Two-electron density-matrix bounds for MoF₆, (10e, 11o)

The model geometry is Oh, with these bond lengths in Å: each Mo–F 1.82. H is the Coulomb Hamiltonian of 10 electrons in the 11 natural orbitals of a ¹Ag CASSCF/def2-SVP (core potential on Mo) solution, with 29 inner orbitals (8 ag, 1 b₁g, 1 b₂g, 1 b₃g, 6 b₁u, 6 b₂u, 6 b₃u) kept full. This finite model is defined by its integrals in double precision, and its lower bounds say nothing about the continuum.

Orbitals (D2h labels; main atomic weights; outer means beyond the valence shells):
1 (ag): σ(Mo–F3, Mo–F6); F3/F6 2p 62%, Mo 4d 18%
2 (b₁g): π(Mo–F3, Mo–F6); F3/F6 2p 79%, Mo 4d 20%
3 (b₃g): π(Mo–F1, Mo–F4); F1/F4 2p 82%, Mo 4d 17%
4 (b₂g): π(Mo–F1, Mo–F4); F1/F4 2p 78%, Mo 4d 20%
5 (ag): σ(Mo–F1, Mo–F4); F1/F4 2p 59%, Mo 4d 28%
6 (ag): σ*(Mo–F); Mo 4d 57%, F1/F4 2p 15%
7 (b₂g): π*(Mo–F); Mo 4d 72%, F1/F4 2p 14%
8 (b₃g): π*(Mo–F); Mo 4d 71%, F1/F4 2p 14%
9 (b₁g): π*(Mo–F); Mo 4d 71%, F3/F6 2p 15%
10 (ag): σ*(Mo–F); Mo 4d 43%, F2/F5 2p 10%, non-valence 26%
11 (ag): outer F1/F4 p

The determinant Φ with occupations |22222000000⟩ lies at −663.7149 hartree. E is H's lowest singlet eigenvalue, in millihartree (mEh) from there, and −E will be called the correlation energy. How closely does each positivity condition bound E, and what does it forbid?

Energy bounds are rounded outwards (lower ones down, upper ones up). The gaps and percentages that follow come from the printed numbers, and are rounded down where marked ≥.

⟨H⟩ is linear in the one- and two-electron density matrices (the moments), so its minimum under conditions that every state obeys is a lower bound, here certified in interval arithmetic. The minimizing moments are called the optimum. With annihilators a, occupations n = a†a and their total N, ⟨B†B⟩ ≥ 0 for any linear combination B of monomials aa (D), a†a† (Q) or a†a (G). For aaa (T1) or a†aa (T2), the three-electron terms cancel in ⟨B†B + BB†⟩ ≥ 0. The moments are spin-invariant, and obey the sum rules ⟨X(N − 10)⟩ = ⟨XS_z⟩ = 0 for X = 1 or a†a. So the 10 electrons form 15 singlet and 30 triplet pairs, and the 12 holes 21 and 45. The 1,045 distinct moments fill blocks of these sizes.
operators | Ag | B₁g | B₂g | B₃g
D, Q, spin 0 | 24 | 14 | 14 | 14
D, Q, spin 1 | 13 | 14 | 14 | 14
G, spin 0 | 37 | 28 | 28 | 28
G, spin 1 | 37 | 28 | 28 | 28
T1, spin 1/2 | 116 | 108 | 108 | 108
T1, spin 3/2 | 33 | 44 | 44 | 44
T2, spin 1/2 | 353 | 326 | 326 | 326
T2, spin 3/2 | 149 | 152 | 152 | 152

H couples Φ by V = 123 mEh to a function with occupations |22112011000⟩ that lies Δ = 1273 above it, so those two alone reach about Δ/2 − √(V² + Δ²/4) = −12. Full CI (15,456 ¹Ag functions) gives a state Ψ with the leading weights |22222000000⟩ 0.954, |22112011000⟩ 0.0058, |22211110000⟩ 0.0046, |22121101000⟩ 0.0039, |11222000110⟩ 0.0037, |20222000200⟩ 0.0036 and occupations 1.984, 1.982, 1.980, 1.980, 1.979, 0.023, 0.020, 0.020, 0.018, 0.014, 0.001. Ψ proves E ≤ −78.7362 and is numerically exact, so a lower bound's gap to that is its own slack. Among cheaper upper bounds, CISD (139 functions) gives −71.8, CISDT (895 functions) gives −76.2 and CISDTQ (3,463 functions) gives −78.21.

In the ladder, Pauli caps each spin orbital at one electron. An eigenvalue is the least value of a condition's mean square over B with coefficients of norm 1, and the last column has those below −10⁻⁵ of the next two conditions, at each optimum.
conditions | E ≥ | gap | gap over −E | seconds | eigenvalues
D | −5377 | 5298.2638 | 6729% | 0.6 | Q −4.0, G −20
D+Pauli | −4035 | 3956.2638 | 5025% | 0.5 | Q −1.0, G −7.9
DQ | −609 | 530.2638 | 673% | 0.5 | G −1.9, T1 −0.19
DG | −83.25 | 4.5138 | 5.7% | 0.9 | Q −0.019, T1 −0.019
DQG | −81.71 | 2.9738 | 3.8% | 1 | T1 −0.0015, T2 −0.0026
DQG+T1 | −80.573 | 1.8368 | 2.3% | 3.1 | T2 −0.00050
DQG+T2 | −78.8827 | 0.1465 | 0.19% | 27 | –
DQG+T1+T2 | −78.8827 | 0.1465 | 0.19% | 31 | –

D alone lets orbital 1 [σ(Mo–F3, Mo–F6)] hold 4.75 electrons, and Pauli closes 25% of the D gap.

The D+Pauli optimum violates Q, for example on orbital 2 [π(Mo–F3, Mo–F6)]. For B = a†₂↑a†₂↓, B†B = (1−n₂↑)(1−n₂↓) = 1 − n₂↑ − n₂↓ + n₂↑n₂↓ has the mean 0.004 in Ψ, but −0.944 in that optimum. In all, Q closes 87% of the D+Pauli gap. Imposing this inequality alone gives E ≥ −3686, or 10% of the gain from Q.

The DQ optimum violates G, for example on orbitals 1 [σ(Mo–F3, Mo–F6)], 5 [σ(Mo–F1, Mo–F4)] and 6, 10 [σ*(Mo–F)]. Take B₁ = a†₆↑a₅↑, B₂ = a†₅↓a₆↓ and B₃ = a†₁↑a₁₀↑.
rounded mean of | Ψ | DQ
B₁†B₁ = n₅↑(1−n₆↑) = n₅↑ − n₅↑n₆↑ | 0.986 | 0.918
B₂†B₂ = (1−n₅↓)n₆↓ = n₆↓ − n₅↓n₆↓ | 0.009 | 0.079
B₃†B₃ = (1−n₁↑)n₁₀↑ = n₁₀↑ − n₁↑n₁₀↑ | 0.005 | 0.078
B₁†B₂ = a†₅↑a₆↑a†₅↓a₆↓ = a†₅↑a†₅↓a₆↓a₆↑ | −0.046 | −0.252
B₁†B₃ = a†₅↑a₆↑a†₁↑a₁₀↑ = −a†₁↑a†₅↑a₁₀↑a₆↑ | −0.010 | −0.253
B₂†B₃ = a†₆↓a₅↓a†₁↑a₁₀↑ = −a†₁↑a†₆↓a₁₀↑a₅↓ | 0.004 | 0.003
For B = B₁ + 2B₂ + 2B₃, the last column gives ⟨B†B⟩ = 0.918 + 4×0.079 + 4×0.078 − 4×0.252 − 4×0.253 + 8×0.003 = −0.450, against 0.850 in Ψ. In all, G closes 99.4% of the DQ gap. Imposing this 3×3 block alone gives E ≥ −606, or 0.6% of the gain from G. All of G on these 4 orbitals gives E ≥ −579, or 5.7% of that gain.

The DG optimum violates Q, for example on orbitals 2 [π(Mo–F3, Mo–F6)] and 4 [π(Mo–F1, Mo–F4)]. Take B₁ = a†₂↑a†₂↓ and B₂ = a†₄↑a†₄↓.
rounded mean of | Ψ | DG
B₁†B₁ = (1−n₂↑)(1−n₂↓) = 1 − n₂↑ − n₂↓ + n₂↑n₂↓ | 0.0040 | 0.0034
B₂†B₂ = (1−n₄↑)(1−n₄↓) = 1 − n₄↑ − n₄↓ + n₄↑n₄↓ | 0.0034 | 0.0022
B₁†B₂ = a₂↓a₂↑a†₄↑a†₄↓ = a†₄↑a†₄↓a₂↓a₂↑ | 0.0003 | −0.0057
In the last column the cross term's size exceeds the Cauchy–Schwarz limit √(0.0034×0.0022) = 0.0027. For B = B₁ + B₂, ⟨B†B⟩ = 0.0034 + 0.0022 − 2×0.0057 = −0.0058, against 0.0080 in Ψ. In all, Q closes 34% of the DG gap. Imposing this 2×2 block alone gains next to nothing. All of Q on these 2 orbitals gains next to nothing.

The DQG optimum violates T1, for example on orbitals 2 [π(Mo–F3, Mo–F6)], 4 [π(Mo–F1, Mo–F4)] and 7 [π*(Mo–F)]. For B = a₇↑a₄↑a₂↑ (braces are anticommutators), {B†, B} = n₂↑n₄↑n₇↑ + (1−n₂↑)(1−n₄↑)(1−n₇↑) = 1 − n₂↑ − n₄↑ − n₇↑ + n₂↑n₄↑ + n₂↑n₇↑ + n₄↑n₇↑ has the mean 0.0002 in Ψ, but −0.0005 in that optimum. In all, T1 closes 38% of the DQG gap. Imposing this inequality alone gains next to nothing. All of T1 on these 3 orbitals gains next to nothing.

The DQG optimum violates T2, for example on orbitals 4 [π(Mo–F1, Mo–F4)] and 7, 9 [π*(Mo–F)]. For B = a†₉↑a₇↑a₄↑, {B†, B} = n₄↑n₇↑(1−n₉↑) + (1−n₄↑)(1−n₇↑)n₉↑ = n₉↑ + n₄↑n₇↑ − n₄↑n₉↑ − n₇↑n₉↑ has the mean 0.0003 in Ψ, but −0.0004 in that optimum. In all, T2 closes 95% of the DQG gap. Imposing this inequality alone gains next to nothing. All of T2 on these 3 orbitals gains next to nothing.

The DQG+T1 optimum violates T2, for example on orbitals 5 [σ(Mo–F1, Mo–F4)] and 11 [outer F1/F4 p]. For B = a†₁₁↓a₁₁↑a₅↑, {B†, B} = n₅↑n₁₁↑(1−n₁₁↓) + (1−n₅↑)(1−n₁₁↑)n₁₁↓ = n₁₁↓ + n₅↑n₁₁↑ − n₅↑n₁₁↓ − n₁₁↑n₁₁↓ has the mean 0.00006 in Ψ, but −0.00005 in that optimum. In all, T2 closes 92% of the DQG+T1 gap. Imposing this inequality alone gives E ≥ −80.565, or 0.5% of the gain from T2. All of T2 on these 2 orbitals gives E ≥ −80.561, or 0.7% of that gain.

The optima's moments, here and above, are uncertified. In this selection, n with no arrow counts both spins, and S is an orbital's spin.
rounded mean of | Ψ | DQG+T1+T2 | DQG+T1 | DQG | DQ
n₁ | 1.984 | 1.984 | 1.983 | 1.983 | 1.839
n₂ | 1.982 | 1.982 | 1.982 | 1.981 | 1.815
n₃ | 1.980 | 1.980 | 1.979 | 1.979 | 1.816
n₄ | 1.980 | 1.979 | 1.978 | 1.978 | 1.822
n₅ | 1.979 | 1.979 | 1.978 | 1.978 | 1.837
n₆ | 0.023 | 0.023 | 0.024 | 0.024 | 0.158
n₇ | 0.020 | 0.021 | 0.022 | 0.022 | 0.178
n₈ | 0.020 | 0.020 | 0.021 | 0.021 | 0.183
n₉ | 0.018 | 0.018 | 0.018 | 0.019 | 0.185
n₁₀ | 0.014 | 0.014 | 0.014 | 0.015 | 0.157
n₁₁ | 0.001 | 0.001 | 0.001 | 0.001 | 0.009
a†₉↑a†₉↓a₂↓a₂↑ | −0.060 | −0.060 | −0.062 | −0.063 | −0.257
a†₇↑a†₇↓a₄↓a₄↑ | −0.054 | −0.054 | −0.056 | −0.055 | −0.264
a†₈↑a†₈↓a₃↓a₃↑ | −0.054 | −0.054 | −0.056 | −0.055 | −0.245
S₄·S₇ | −0.010 | −0.010 | −0.010 | −0.010 | −0.033
S₃·S₈ | −0.009 | −0.009 | −0.010 | −0.010 | −0.039

So −78.8827 ≤ E ≤ −78.7362. CISD provably holds at least 71.8/81.71 ≥ 87.8% of the correlation energy by DQG, and 71.8/78.8827 ≥ 91.0% by DQG+T1+T2.